The lowest band of an electron near a hard edge in a reversing magnetic field

H = −∂²/∂x² + (−i∂/∂y − A(x))² acts in the continuum half-plane, with ψ = 0 at x = 0. The field B = A′ is −0.5 for 0 < x < 1.5 and 1 for x > 1.5, and A(0) = 0. Enclose E, the bottom of the spectrum.

Bounds are rounded outwards (lower ones down, upper ones up), and the least values of G and the parabolas' minima are rounded down. Gaps come from the printed numbers.

Here A = −½x and x − 2.25 in turn. For ψ = e^(iky)f(x), the potential for f is (A − k)², with lowest level E(k). The commutator of the two velocities gives H ≥ B ≥ −0.5. Keeping some kinetic energy, H ≥ −0.64∂²/∂x² + 0.6B, a potential with steps −0.3 and 0.6 whose spectrum starts above 0.571.

From above, take f = 4x − x² on 0 < x < 4, and 0 elsewhere.
x | ∫f² | ∫f′² | ∫Af² | ∫A²f²
0 to 1.5 | 1503/160 | 21/2 | −6399/1280 | 51759/17920
1.5 to 4 | 2375/96 | 65/6 | 125/48 | 80875/10752
The best k is ⟨A⟩ ≈ −0.0702, with energy 0.6250 + 0.3050 − 0.0049, so E ≤ 0.926.

At k = −0.1, for any continuous F, expanding ∫(f′ + Ff)² ≥ 0 bounds E(k) by the least of G = F′ − F² + (A + 0.1)².
x | F | G | least
0 to 0.25 | −2 + 4.44x | 0.45 + 17.66x − 19.4636x² | 0.450
0.25 to 0.5 | −1.2 + 1.24x | −0.19 + 2.876x − 1.2876x² | 0.448
0.5 to 0.75 | −0.96 + 0.76x | −0.1516 + 1.3592x − 0.3276x² | 0.446
0.75 to 1 | −0.78 + 0.52x | −0.0784 + 0.7112x − 0.0204x² | 0.443
1 to 1.25 | −0.62 + 0.36x | −0.0144 + 0.3464x + 0.1204x² | 0.452
1.25 to 1.5 | −0.42 + 0.2x | 0.0336 + 0.068x + 0.21x² | 0.446
1.5 to 1.75 | −0.54 + 0.28x | 4.6109 − 3.9976x + 0.9216x² | 0.437
1.75 to 2 | −0.82 + 0.44x | 4.3901 − 3.5784x + 0.8064x² | 0.458
2 to 2.25 | −0.9 + 0.48x | 4.2925 − 3.436x + 0.7696x² | 0.457
2.25 to 2.5 | −0.9 + 0.48x | 4.2925 − 3.436x + 0.7696x² | 0.457
2.5 to 2.75 | −0.7 + 0.4x | 4.5325 − 3.74x + 0.84x² | 0.432
2.75 to 3 | −0.26 + 0.24x | 4.7949 − 4.1752x + 0.9424x² | 0.440
3 to 3.25 | 0.7 − 0.08x | 4.0525 − 4.188x + 0.9936x² | 0.430
3.25 to 3.5 | 2.26 − 0.56x | −1.0451 − 1.7688x + 0.6864x² | 0.456
above 3.5 | −3.2 + x | −4.6175 + 2.1x | 2.732
So E(−0.1) ≥ 0.430, against an uncertified estimate of 0.831. That is weaker than the commutator bound.

Outside −3.25 ≤ k ≤ 2.5, |A − k| ≥ 2.5 for 0 ≤ x ≤ 1.5. Any zero of A − k then has 2.5 magnetic lengths of uniform field on each side. Cut out with Neumann ends, that oscillator starts above 0.98|B|, and the potential is higher everywhere else, so E(k) ≥ 0.98. In between, E(k) − k² is a minimum of functions linear in k, so it's concave and lies above its chords. Fine step potentials bound E(k) at each node:
k | E(k) ≥ | parabola below E back to the last node (rounded) | its minimum
−3.25 | 8.894 | – | –
−0.6 | 0.966 | k² + 0.8583k + 1.1210 | 0.966 at −0.6
−0.2 | 0.834 | k² + 0.4700k + 0.8880 | 0.832 at −0.24
−0.11 | 0.831 | k² + 0.2767k + 0.8493 | 0.830 at −0.138
0 | 0.837 | k² + 0.1645k + 0.8370 | 0.830 at −0.08
0.2 | 0.867 | k² − 0.0500k + 0.8370 | 0.836 at 0.03
0.5 | 0.927 | k² − 0.5000k + 0.9270 | 0.864 at 0.25
1.2 | 0.994 | k² − 1.6043k + 1.4791 | 0.835 at 0.80
1.8 | 0.999 | k² − 2.9917k + 3.1440 | 0.906 at 1.50
2.5 | 0.999 | k² − 4.3000k + 5.4990 | 0.876 at 2.15
The weakest stretch, −0.2 to −0.11, gives E ≥ 0.830.

Finite elements at k = −0.119 give E ≤ 0.831196. Adding nodes where the bound is weakest, with each E(k) bounded to five places:
nodes | weakest k | lower | gap/max abs(B) | seconds
2 | 0.31 | −3.8 | 4.6 | 0.4
4 | 0.53 | 0.55 | 0.28 | 0.6
7 | −0.19 | 0.800 | 0.031 | 1
11 | −0.14 | 0.83042 | 7.8e-4 | 2
13 | −0.12 | 0.831127 | 6.9e-5 | 2
With 13 nodes, the parabolas stay above the unrounded upper bound outside [−0.14, −0.08], so any minimizing k lies there.

At k = −0.119, ⟨x⟩ ≈ 1.95, ⟨(A − k)²⟩ ≈ 0.282 and E″ ≈ 0.92, and the regions hold 0.2822 and 0.7178 of the state (uncertified). The band dips at least 0.168 below the bulk Landau level 1.